12 repelling beads joined by 11 springs into a tree

Classical beads a to l move in three dimensions. Each of the springs ab, bc, bk, bl, cd, de, dh, di, dj, ef, eg has the energy r²/2, and each of the 66 pairs of beads adds 1/r², r being their distance. Springs can cross. Enclose the lowest energy E₀.

Bounds are rounded outwards (lower ones down, upper ones up), the best c down, and energies in other dimensions up. Unless stated otherwise, gaps come from the printed bounds.

For any w > 0, 1/r² ≥ m(w) − wr²/2 with m = √(2w), and equality at w = 2/r⁴. Giving each pair a weight w leaves Σ m(w) plus a quadratic form in the positions, with the matrix Ω = L − L(w), where L is the springs' graph Laplacian and L(w) that of the weights. So Ω ⪰ 0 proves E₀ ≥ Σ m(w).

Equal weights. The degrees are 1, 4, 2, 5, 3, 1, 1, 1, 1, 1, 1, 1, and det(λ − L) = λ(λ − 1)⁵(λ⁶ − 17λ⁵ + 105λ⁴ − 285λ³ + 324λ² − 122λ + 12). Its lowest nonzero root, 0.1519, must cover the eigenvalue 12w of L(w), so w = 0.01265 (rounded down) and E₀ ≥ 10.49.

Paths. There are 11, 20, 15, 14, 6 pairs at graph distances D = 1, 2, 3, 4, 5. Try w = c/D⁴. By Cauchy–Schwarz a pair's r² is at most D times the sum of r² along a shortest path, so it loads each spring there by c/D³, shared equally among such paths. The loads, divided by c, are
cd: 1 + 5/8 + 9/27 + 14/64 + 6/125 = 2.2251
de: 1 + 6/8 + 9/27 + 5/64 + 6/125 = 2.2095
bc: 1 + 4/8 + 7/27 + 14/64 + 6/125 = 2.026
dh di dj: 1 + 4/8 + 3/27 + 3/64 = 1.658
ab bk bl: 1 + 3/8 + 1/27 + 4/64 + 2/125 = 1.4905
ef eg: 1 + 2/8 + 4/27 + 1/64 + 3/125 = 1.4378
Loads up to 1 keep Ω ⪰ 0, so c ≈ 0.4494. The unrounded c gives m ≈ 0.9481, 0.2370, 0.1053, 0.0593, 0.0379 and E₀ ≥ 17.80. Testing Ω directly allows c = 0.561, for 19.89.

Free weights. E is convex in the Gram matrix of the beads, so its minimum in 11 dimensions is easy to find, and its unrounded distances give the best w, here rounded down.
pairs | D | r | w | m | r in 3D
ab bk bl | 1 | 1.352 | 0.598 | 1.0936 | 1.35
bc | 1 | 1.526 | 0.368 | 0.8579 | 1.53
cd | 1 | 1.605 | 0.301 | 0.7759 | 1.62
de | 1 | 1.615 | 0.294 | 0.7668 | 1.64
dh di dj | 1 | 1.397 | 0.524 | 1.0237 | 1.39–1.41
ef eg | 1 | 1.330 | 0.64 | 1.1314 | 1.33
ac ck cl | 2 | 2.455 | 0.055 | 0.3317 | 2.46
ak al kl | 2 | 2.088 | 0.105 | 0.4583 | 2.08
bd | 2 | 3.131 | 0.0208 | 0.2040 | 3.16
ce | 2 | 2.822 | 0.0315 | 0.2510 | 3.05
ch ci cj | 2 | 2.357 | 0.0648 | 0.3600 | 2.15–2.48
df dg | 2 | 2.684 | 0.0385 | 0.2775 | 2.72
eh ei ej | 2 | 2.355 | 0.065 | 0.3606 | 2.14–2.53
fg | 2 | 2.000 | 0.124 | 0.4980 | 1.97
hi hj ij | 2 | 2.144 | 0.0946 | 0.4350 | 1.97–2.78
ad dk dl | 3 | 3.932 | 0.00836 | 0.1293 | 3.94–3.97
be | 3 | 4.244 | 0.00616 | 0.1110 | 4.53
bh bi bj | 3 | 3.699 | 0.0106 | 0.1456 | 3.47–3.85
cf cg | 3 | 3.762 | 0.00998 | 0.1413 | 3.76–4.28
fh fi fj gh gi gj | 3 | 3.261 | 0.0176 | 0.1876 | 3.04–3.82
ae ek el | 4 | 4.980 | 0.00325 | 0.0806 | 5.16–5.49
ah ai aj hk hl ik il jk jl | 4 | 4.438 | 0.00515 | 0.1015 | 3.87–4.77
bf bg | 4 | 5.080 | 0.003 | 0.0775 | 5.05–5.79
af ag fk fl gk gl | 5 | 5.766 | 0.0018 | 0.0600 | 5.48–6.66
Ω has the diagonal 0.106, 1.773, 0.92, 2.71, 1.184, 0.126, 0.126, 0.096, 0.096, 0.096, 0.106, 0.106, and exact elimination finds only the positive pivots 0.106, 0.254, 0.182, 0.620, 0.750, 0.001, 0.0007, 0.0008, 0.0007, 0.0004, 0.0007. So E₀ ≥ 22.37. Weights of 14 digits (0.02 s) give 22.39, and with the best of 150 descents in 3D,
22.39 ≤ E₀ ≤ 22.55.

Relative to the upper bound, the gap is 53% with equal weights, 21% with paths, 12% with the best c and 0.71% with free weights. The relaxed optimum spans 7 dimensions (numerically), with Σx² = 51.2, 7.60, 2.30, 2.30, 2.18, 2.18, 2.00 along its principal axes. The trial has Σx² = 57.8, 9.24, 6.03. Of the gap, from unrounded values, 0.1% is the quadratic form Ω, and the tangents lose 99.9%, led by the rows of hi (46.5%), fh (11.3%) and eh (10.4%). The best energies found in 1D (50.34) and in 2D (23.26) obey the same bound.